Free energy of a spin-1/2 Heisenberg cluster on a sawtooth ring of 6 triangles

Quantum spins a, b, c, d, e, f, g, h, i, j, k, l of size 1/2 have H = ΣJ S·S′ = a·b + a·c + a·k + a·l + b·c + c·d + c·e + d·e + e·f + e·g + f·g + g·h + g·i + h·i + i·j + i·k + j·k + k·l. With ħ and Boltzmann's constant 1, bound F = −T ln Z at T = 1.

Bounds are rounded outwards (lower ones down, upper ones up), and the gaps between them come from the printed numbers.

There are 2¹² = 4096 states. With X = S(S + 1) = 3/4, the means mₙ of Hⁿ over them are m₁ = 0, m₂ = ΣJ²XX′/3 = (18×(3/4)²)/3 = 27/8 and, with six triangles, abc, akl, cde, efg, ghi and ijk, m₃ = (2/3)ΣΠ(JX) − ΣJ³XX′/6 = (2/3)(6×27/64) − (81/8)/6 = 0. Exact integer traces give the next ones as 225/8, 0, 20637/64, 1449/256.

Adding angular momenta, (a·b + a·c + b·c) ≥ −3/4, (a·k + a·l + k·l) ≥ −3/4, (c·d + c·e + d·e) ≥ −3/4, (e·f + e·g + f·g) ≥ −3/4, (g·h + g·i + h·i) ≥ −3/4 and (i·j + i·k + j·k) ≥ −3/4, so H ≥ −9/2. Parallel spins give the ceiling 9/2.

Z/4096 is the mean over the spectrum of φ(x) = exp(−x), whose derivatives alternate in sign. A Gauss, Radau or Lobatto rule replaces the spectrum by a few weighted nodes with the same first K moments. It fixes none, one or both of those two ends as nodes, and the others are the roots of an orthogonal polynomial. By Hermite's remainder it overestimates Z if it has a node at −9/2, and otherwise underestimates it.
K = 2: Radau gives (1/7) φ(−9/2) + (6/7) φ(3/4) ≈ 12.86 + 0.40, so F ≥ −10.903.
   Radau gives (6/7) φ(−3/4) + (1/7) φ(9/2) ≈ 1.815 + 0.002, so F ≤ −8.914.
K = 3: Lobatto gives (1/12) φ(−9/2) + (5/6) φ(0) + (1/12) φ(9/2) ≈ 7.501 + 0.833 + 0.001, so F ≥ −10.439.
   Gauss, from the roots of 8x² − 27, gives 0.5000 φ(−3√6/4) + 0.5000 φ(3√6/4) ≈ 3.139 + 0.080, so F ≤ −9.486.
K = 4: Radau, from the roots of 180x² − 238x − 429, gives (119/2858) φ(−9/2) + 0.61203 φ(−1.0183) + 0.3463 φ(2.341) ≈ 3.7481 + 1.6944 + 0.0333, so F ≥ −10.019.
   Radau, from the roots of 180x² + 238x − 429, gives 0.34633 φ(−2.3405) + 0.6120 φ(1.018) + (119/2858) φ(9/2) ≈ 3.597 + 0.221 + 0.0005, so F ≤ −9.657.
K = 5: Lobatto, from the roots of 60x² − 143, gives (119/4288) φ(−9/2) + 0.47225 φ(−√2145/30) + 0.47225 φ(√2145/30) + (119/4288) φ(9/2) ≈ 2.498 + 2.211 + 0.101 + 0.0003, so F ≥ −9.889.
   Gauss, from the roots of 3x³ − 25x, gives 0.2025 φ(−5√3/3) + (119/200) φ(0) + 0.2025 φ(5√3/3) ≈ 3.632 + 0.595 + 0.011, so F ≤ −9.761.
K = 6: Radau, from the roots of x³ − 1.6563x² − 6.1434x + 3.9475, gives 0.01765 φ(−9/2) + 0.3166 φ(−2.120) + 0.5269 φ(0.5832) + 0.1388 φ(3.193) ≈ 1.589 + 2.638 + 0.294 + 0.006, so F ≥ −9.828.
   Radau, from the roots of x³ + 1.6563x² − 6.1434x − 3.9475, gives 0.13884 φ(−3.1931) + 0.5269 φ(−0.5832) + 0.3166 φ(2.120) + 0.01765 φ(9/2) ≈ 3.383 + 0.944 + 0.038 + 0.0002, so F ≤ −9.791.

Twenty traces took 27 s. Gaps are relative to −T ln 4096 − F, which is 1.49 at the last row's midpoint, and K = 11 is skipped.
K | F ≥ | F ≤ | gap
6 | −9.828 | −9.791 | 2.5%
7 | −9.8128 | −9.8030 | 0.66%
8 | −9.8081 | −9.8057 | 0.16%
9 | −9.80702 | −9.80653 | 0.033%
10 | −9.806789 | −9.806693 | 0.0064%
12 | −9.8067336 | −9.8067306 | 0.00020%
13 | −9.80673213 | −9.80673167 | 3.1×10⁻⁵%
For the lower bound at K = 6, the bond-by-bond floor −27/2 gives −11.054.

The susceptibility has χT = tr M²e^(−H/T)/Z, with M = ΣSᶻ. The same rules bound that trace, on the spectrum weighted by M², and it is divided by the opposite bound on Z. The mean of M² over all states is ΣX/3 = 3, that of M²H is (2/9)ΣJXX′ = 9/4, and higher powers of H give 93/8, 171/8, 441/4, 35763/128. With K = 12:
T | F ≥ | F ≤ | χT ≥ | χT ≤
4 | −33.690 | −33.689 | 2.487 | 2.488
2 | −17.450 | −17.449 | 2.078 | 2.079
1 | −9.807 | −9.806 | 1.536 | 1.537
1/2 | −6.519 | −6.517 | 1.051 | 1.058
1/4 | −5.24 | −5.18 | 0.57 | 0.94